A particle in a floor plan of 15 rectangles

· · A B · ·
· · C D E F
· · G H I ·
J K L M N ·
O · · · · ·

The columns are 1, 1, 1, 1, 1 and 4 wide, and the rows, from the top, 1, 2, 1, 4 and 4 high. Bound the lowest eigenvalue λ of the continuum −∇² in the lettered region, with ψ = 0 on its walls. How much does λ rise when one rectangle is removed?

Bounds, including those on each rise, are rounded outwards (lower ones down, upper ones up). Gaps and rises come from the printed bounds.

Enlarging the region lowers λ, so the enclosing 9×12 box gives λ ≥ π²(1/81 + 1/144) ≥ 0.1903. Rounding it into a disc of the same area 43 also lowers it (Faber–Krahn), so λ ≥ 2.4048²π/43 ≥ 0.4225. Along a wall-to-wall chord of length ℓ, the kinetic energy is at least π²/ℓ² per unit probability. Summed over the axis-parallel chords through a point, 1/ℓ² is 1/64 + 1/49 = 113/3136 in C and D; 1/49 + 1/49 = 2/49 in E; 1/64 + 1/25 = 89/1600 in J, L and M; 1/49 + 1/25 = 74/1225 in N; 1/25 + 1/16 = 41/400 in K; 1/64 + 1/9 = 73/576 in G and H; and no less in A, B, F, I and O. So λ ≥ 113π²/3136 ≥ 0.3556.

The inscribed 5×4 rectangle JKLMN gives λ ≤ 41π²/400 ≤ 1.012. A better trial state mixes the normalized ground states of two rectangles, each extended by zero: u₁ on JKLMN (5×4, level 1.012) and u₂ on CDEGHILMN (3×7, level 1.299). Where they overlap, (∫uᵢuⱼ, ∫∇uᵢ·∇uⱼ) is (0.510, 0.305) for u₁u₂. These are rounded to the safe side, and ψ = 5u₁ + 2u₂ has ∫ψ² ≥ 39.2 and ∫|∇ψ|² ≤ 36.596, so λ ≤ 0.9336.

Hersch's method gives each shared edge its own number p, and adds p∫ψ² over that edge to the energy on one side and −p∫ψ² on the other, which changes nothing in total. Each rectangle then separates into intervals with these Robin coefficients at their ends (∞ at walls), and λ is at least the lowest rectangle's level. The table gives each interval's two coefficients and its ground state, with rounded constants and coordinates measured within the rectangle, and adds up the exact levels, each rounded down.

rectangle | x ends: ground state | y ends: ground state | level ≥
A | (∞, −0.59): sin(1.06x) | (−1.1, ∞): sinh(0.553(1−y)) | 1.133 − 0.307 = 0.826
B | (0.59, ∞): sin(1.88(1−x)) | (−1.77, ∞): sinh(1.64(1−y)) | 3.517 − 2.697 = 0.820
C | (∞, −0.62): sin(1.03x) | (−0.55, 1.1): sinh(0.495(2−y) + 0.49) | 1.057 − 0.246 = 0.811
D | (0.62, 0.42): cos(0.974x − 0.57) | (−0.5, 1.77): sinh(0.371(2−y) + 0.21) | 0.948 − 0.138 = 0.810
E | (−0.42, 1.28): sin(0.500(1−x) + 0.37) | (−0.04, ∞): sin(0.759(2−y)) | 0.249 + 0.576 = 0.825
F | (−1.28, ∞): sinh(1.28(4−x)) | (∞, ∞): sin(πy/2) | −1.639 + 2.467 = 0.828
G | (∞, −0.33): sin(1.33x) | (−0.9, 0.55): cosh(0.974(1−y) + 0.64) | 1.761 − 0.950 = 0.811
H | (0.33, 0.61): cos(0.925x − 0.34) | (−0.36, 0.5): sinh(0.196(1−y) + 0.41) | 0.856 − 0.039 = 0.817
I | (−0.61, ∞): sin(1.04(1−x)) | (−0.27, 0.04): cosh(0.510(1−y) + 0.079) | 1.082 − 0.261 = 0.821
J | (∞, −0.9): sin(0.542x) | (3.01, ∞): sin(0.726(4−y)) | 0.294 + 0.527 = 0.821
K | (0.9, −0.35): sin(0.445x + 0.46) | (∞, ∞): sin(πy/4) | 0.198 + 0.616 = 0.814
L | (0.35, 0.09): cos(0.640x − 0.50) | (∞, 0.9): sin(0.632y) | 0.409 + 0.399 = 0.808
M | (−0.09, 0.81): cos(0.720x + 0.12) | (∞, 0.36): sin(0.540y) | 0.518 + 0.291 = 0.809
N | (−0.81, ∞): sin(0.741(1−x)) | (∞, 0.27): sin(0.514y) | 0.548 + 0.263 = 0.811
O | (∞, ∞): sin(πx) | (∞, −3.01): sinh(3.01y) | 9.869 − 9.061 = 0.808

Hence λ ≥ 0.808, set by L and O. Subdividing tightens this. Each row below uses the optimal p on its grid for the lower bound, and Rayleigh–Ritz with piecewise biquadratic functions for the upper one. Graded parts grow as 1:3:5:… from both ends.

parts per side | numbers p | functions | lower | upper | gap/upper | time
1 | 19 | 39 | 0.812 | 0.875 | 7.2% | 8 ms
2 equal | 98 | 197 | 0.828 | 0.864 | 4.2% | 30 ms
4 equal | 436 | 873 | 0.842 | 0.859 | 2.0% | 70 ms
8 equal | 1832 | 3665 | 0.8498 | 0.8571 | 0.85% | 0.2 s
8 graded | 1832 | 3665 | 0.8528 | 0.8563 | 0.41% | 0.5 s
16 graded | 7504 | 15009 | 0.85511 | 0.85612 | 0.12% | 1.0 s

The certificate's 0.808 closes 89% of the gap between Faber–Krahn's 0.4225 and the upper bound 0.85612.

Removing a rectangle can only raise λ. The same method encloses the new level, here for seven of the rectangles, favouring the well-occupied ones, beside the (uncertified) probability that each held before. Rises are measured from [0.85511, 0.85612].

removed | probability | lower | upper | rise
E, which cuts off F | 0.8% | 0.8834 | 0.8849 | 3.1% to 3.5%
G | 1.7% | 0.9750 | 0.9760 | 13% to 15%
J, which cuts off O | 3.0% | 0.9841 | 0.9858 | 14% to 16%
K, which cuts off JO | 18% | 1.228 | 1.230 | 43% to 44%
L, which cuts off JKO | 34% | 1.562 | 1.567 | 82% to 84%
M | 29% | 1.684 | 1.688 | 96% to 98%
N | 6.2% | 1.158 | 1.161 | 35% to 36%